A particle in a polyomino of 14 squares

· A · · ·
B C · · ·
D E F G H
I J K L M
N · · · ·

A to N are unit squares. Bound the lowest eigenvalue λ of the continuum −∇² in the lettered region, with ψ = 0 on its walls. How much does λ rise when one square is removed?

Bounds, including those on each rise, are rounded outwards (lower ones down, upper ones up). Gaps and rises come from the printed bounds.

Enlarging the region lowers λ, so the enclosing 5×5 box gives λ ≥ π²(1/25 + 1/25) ≥ 0.7895. Rounding it into a disc of the same area 14 also lowers it (Faber–Krahn), so λ ≥ 2.4048²π/14 ≥ 1.297. Along a wall-to-wall chord of length ℓ, the kinetic energy is at least π²/ℓ² per unit probability. Summed over the axis-parallel chords through a point, 1/ℓ² is 1/25 + 1/16 = 41/400 in D, E, I and J; 1/25 + 1/4 = 29/100 in F, G, H, K, L and M; 1/16 + 1/4 = 5/16 in B and C; 1/16 + 1 = 17/16 in A and N. So λ ≥ 41π²/400 ≥ 1.011.

The inscribed 5×2 rectangle DEFGHIJKLM gives λ ≤ 29π²/100 ≤ 2.863. A better trial state mixes the normalized ground states of two rectangles, each extended by zero: u₁ on DEFGHIJKLM (5×2, level 2.863) and u₂ on BCDEIJ (2×3, level 3.565). Where they overlap, (∫uᵢuⱼ, ∫∇uᵢ·∇uⱼ) is (0.369, 0.551) for u₁u₂. These are rounded to the safe side, and ψ = 5u₁ + 2u₂ has ∫ψ² ≥ 36.38 and ∫|∇ψ|² ≤ 96.855, so λ ≤ 2.663.

Hersch's method gives each shared edge its own number p, and adds p∫ψ² over that edge to the energy on one side and −p∫ψ² on the other, which changes nothing in total. Each square then separates into intervals with these Robin coefficients at their ends (∞ at walls), and λ is at least the lowest square's level. The table gives each interval's two coefficients and its ground state, with rounded constants and coordinates measured within the square, and adds up the exact levels, each rounded down.

square | x ends: ground state | y ends: ground state | level ≥
A | (∞, ∞): sin(πx) | (−2.7, ∞): sinh(2.67(1−y)) | 9.869 − 7.153 = 2.716
B | (∞, −0.6): sin(1.05x) | (−0.5, ∞): sin(1.17(1−y)) | 1.108 + 1.358 = 2.466
C | (0.6, ∞): sin(1.88(1−x)) | (−1.2, 2.7): sinh(1.09(1−y) + 0.43) | 3.533 − 1.189 = 2.344
D | (∞, −0.5): sin(1.17x) | (0.5, 0.5): cos(0.960y − 0.48) | 1.358 + 0.921 = 2.279
E | (0.5, 0.7): cos(1.04x − 0.45) | (0.3, 1.2): cos(1.10y − 0.27) | 1.082 + 1.203 = 2.285
F | (−0.7, 0.6): cosh(0.733(1−x) + 1.2) | (0.2, ∞): sin(1.69(1−y)) | −0.538 + 2.851 = 2.313
G | (−0.6, 1): sinh(0.420(1−x) + 0.45) | (0, ∞): cos(πy/2) | −0.177 + 2.467 = 2.290
H | (−1, ∞): (1−x) | (0, ∞): cos(πy/2) | 2.467
I | (∞, −0.3): sin(1.35x) | (2.7, −0.5): sin(0.695y + 0.25) | 1.829 + 0.483 = 2.312
J | (0.3, 0.2): cos(0.691x − 0.41) | (∞, −0.3): sin(1.35y) | 0.477 + 1.829 = 2.306
K | (−0.2, 0.6): cos(0.497x + 0.38) | (∞, −0.2): sin(1.43y) | 0.246 + 2.050 = 2.296
L | (−0.6, 1): sinh(0.420(1−x) + 0.45) | (∞, 0): sin(πy/2) | −0.177 + 2.467 = 2.290
M | (−1, ∞): (1−x) | (∞, 0): sin(πy/2) | 2.467
N | (∞, ∞): sin(πx) | (∞, −2.7): sinh(2.67y) | 9.869 − 7.153 = 2.716

Hence λ ≥ 2.279, set by D. Subdividing tightens this. Each row below uses the optimal p on its grid for the lower bound, and Rayleigh–Ritz with piecewise biquadratic functions for the upper one. Graded parts grow as 1:3:5:… from both ends.

parts per side | numbers p | functions | lower | upper | gap/upper | time
1 | 18 | 37 | 2.308 | 2.464 | 6.3% | 7 ms
2 equal | 92 | 185 | 2.363 | 2.441 | 3.2% | 20 ms
4 equal | 408 | 817 | 2.398 | 2.435 | 1.5% | 40 ms
8 equal | 1712 | 3425 | 2.416 | 2.432 | 0.66% | 0.2 s
8 graded | 1712 | 3425 | 2.4225 | 2.4308 | 0.34% | 0.1 s
16 graded | 7008 | 14017 | 2.4281 | 2.4305 | 0.099% | 0.6 s

The certificate's 2.279 closes 87% of the gap between Faber–Krahn's 1.297 and the upper bound 2.4305.

Removing a square can only raise λ. The same method encloses the new level, here for seven of the squares, favouring the well-occupied ones, beside the (uncertified) probability that each held before. Rises are measured from [2.4281, 2.4305].

removed | probability | lower | upper | rise
B | 2.9% | 2.708 | 2.712 | 11% to 12%
D | 11% | 3.010 | 3.013 | 23% to 25%
E | 28% | 3.496 | 3.498 | 43% to 45%
F | 12% | 3.356 | 3.361 | 38% to 39%
G | 4.1% | 2.628 | 2.634 | 8.1% to 8.5%
I, which cuts off N | 5.3% | 2.904 | 2.910 | 19% to 20%
J | 15% | 3.481 | 3.485 | 43% to 44%